Lower bounds from smaller clusters, for charges (+4, −2, +1, −3) of masses (3, 3, 2, 1) in a plane

Four point charges move in a continuous plane, with H = Σ pᵢ²/2mᵢ + Σᵢ<ⱼ qᵢqⱼ/rᵢⱼ and ħ = 1. Particles 1 to 4 have charges +4, −2, +1, −3 and masses 3, 3, 2, 1. E is the bottom of the spectrum, at zero total momentum. Labels such as 12 name groups of particles. Bound E by splitting H.

Bounds are rounded outwards (lower ones down, upper ones up). Gaps, and percentages of them, come from the printed numbers.

If H is split into pieces, E is at least the sum of their ground energies. An attraction −g/r with kinetic energy νk²/2, where the momentum k is conjugate to the separation, has the ground energy −2g²/ν. An isolated pair has ν = 1/mᵢ + 1/mⱼ:
attracting pairs | g | ν | energy alone
12 | 8 | 2/3 | −192
14 | 12 | 4/3 | −216
23 | 2 | 5/6 | −9.6
34 | 3 | 1.5 | −12

Drop the repulsions (13, 24) and divide each particle's kinetic energy equally among its attractions. Rounded down, the pairs get ν₁₂ = 1/3; ν₁₄ = 2/3; ν₂₃ = 5/12; ν₃₄ = 0.75, so E ≥ −2[64/(1/3) + 144/(2/3) + 4/(5/12) + 9/0.75] = −859.20. Better, particle 1 gives all to 12; 2 gives all to 12; 3 gives 0.4 to 23 and 0.6 to 34; 4 gives all to 14. Then ν₁₂ = 2/3; ν₁₄ = 1; ν₂₃ = 0.2; ν₃₄ = 0.3, and E ≥ −2[64/(2/3) + 144/1 + 4/0.2 + 9/0.3] = −580.00.

At zero total momentum p₁ can be eliminated, and any combination Σcₙpₙ with cⱼ − cᵢ = 1 (and c₁ = 0) is conjugate to the separation of i and j. A semidefinite program picks
k₁₂ = p₂ + 0.474p₃ + 0.251p₄, ν₁₂ = 0.634
k₁₄ = 0.143p₂ + 0.272p₃ + p₄, ν₁₄ = 1.26
k₂₃ = −0.112p₂ + 0.888p₃ + 0.048p₄, ν₂₃ = 0.344
k₃₄ = −0.041p₂ − 0.766p₃ + 0.234p₄, ν₃₄ = 0.555
To three decimals, Σνk² is 0.665p₂² + 0.833p₃² + 1.331p₄² + 0.665p₂·p₃ + 0.664p₂·p₄ + 0.667p₃·p₄, and twice the kinetic energy is 0.667p₂² + 0.833p₃² + 1.333p₄² + 0.667p₂·p₃ + 0.667p₂·p₄ + 0.667p₃·p₄. Unrounded, the latter minus the former is positive semidefinite. So E ≥ −2[64/0.634 + 144/1.26 + 4/0.344 + 9/0.555] ≥ −486.16.

A triple can also keep part of a repulsion. Each takes a positive part of the kinetic form, which fixes its three ν (rounded here, with their shares of the isolated values; the rest of each is spent in triples that lack that pair). Its energy is at least inf (hφ)/φ for its Hamiltonian h and any φ > 0 (Barta). Here log φ is a polynomial of 255 terms in compactified distances, and Bernstein expansions verify the infimum. With optimized shares:
124: potential −7.12/r₁₂ − 10.32/r₁₄ + 6/r₂₄, with ν₁₂ = 0.5865 (88%), ν₁₄ = 1.1107 (83%), ν₂₄ = 1.0426 (78%). Its pair 14 alone would have −191.8, and the triple is above −243.743.
123: potential −0.88/r₁₂ − 2/r₂₃ + 1.72/r₁₃, with ν₁₂ = 0.07992 (12%), ν₂₃ = 0.38125 (46%), ν₁₃ = 0.22131 (27%). Its pair 23 alone would have −20.98, and the triple is above −21.281.
134: potential −1.68/r₁₄ − 3/r₃₄ + 2.28/r₁₃, with ν₁₄ = 0.2223 (17%), ν₃₄ = 0.7785 (52%), ν₁₃ = 0.3193 (38%). Its pair 14 alone would have −25.39, and the triple is above −30.042.
No attraction goes to 234. So E ≥ −243.743 − 21.281 − 30.042 ≥ −295.07.

From above, 200 correlated Gaussians give E ≤ −288.47, in ball arithmetic. Relative to that energy:
pieces | E ≥ | gap | seconds
pairs, equal shares | −859.20 | 198% | –
pairs, tuned shares | −580.00 | 101% | –
pairs, mixed momenta | −486.16 | 69% | 0.03
triples | −295.07 | 2.3% | 140
Thus −295.07 ≤ E ≤ −288.47, from the row for triples. Triples close 97% of the gap that pairs leave.

The rest is uncertified. The triples' own trial energies add up to −292.45, so up to about 40% of their gap comes from bounding them, and the rest from the splitting. With the repulsions dropped, the best triples would give about −477. In the Gaussian state the repulsion is 22.0 (13) and 105 (24), or 64% of the pairs' gap of 197.69. Each triple's mean in that state exceeds its bound. The last column is the loss, relative to |E|, of the best splitting without that triple and its copies.
triple | mean | excess, over all copies | loss without it
124 | −241.471 | 2.272 | 45%
123 | −19.584 | 1.697 | 2.5%
134 | −27.417 | 2.625 | 6.3%

The relaxations' optimal ⟨1/r⟩, beside the Gaussian state's:
pairs | coupling | pairs' optimum | triples' optimum | Gaussians
12 | −8 | 50.5 | 41 | 41.0
13 | +4 | dropped | 6.8 | 5.49
14 | −12 | 38.1 | 29 | 28.9
23 | −2 | 23.3 | 8.9 | 5.84
24 | +6 | dropped | 17 | 17.5
34 | −3 | 21.6 | 8.8 | 5.90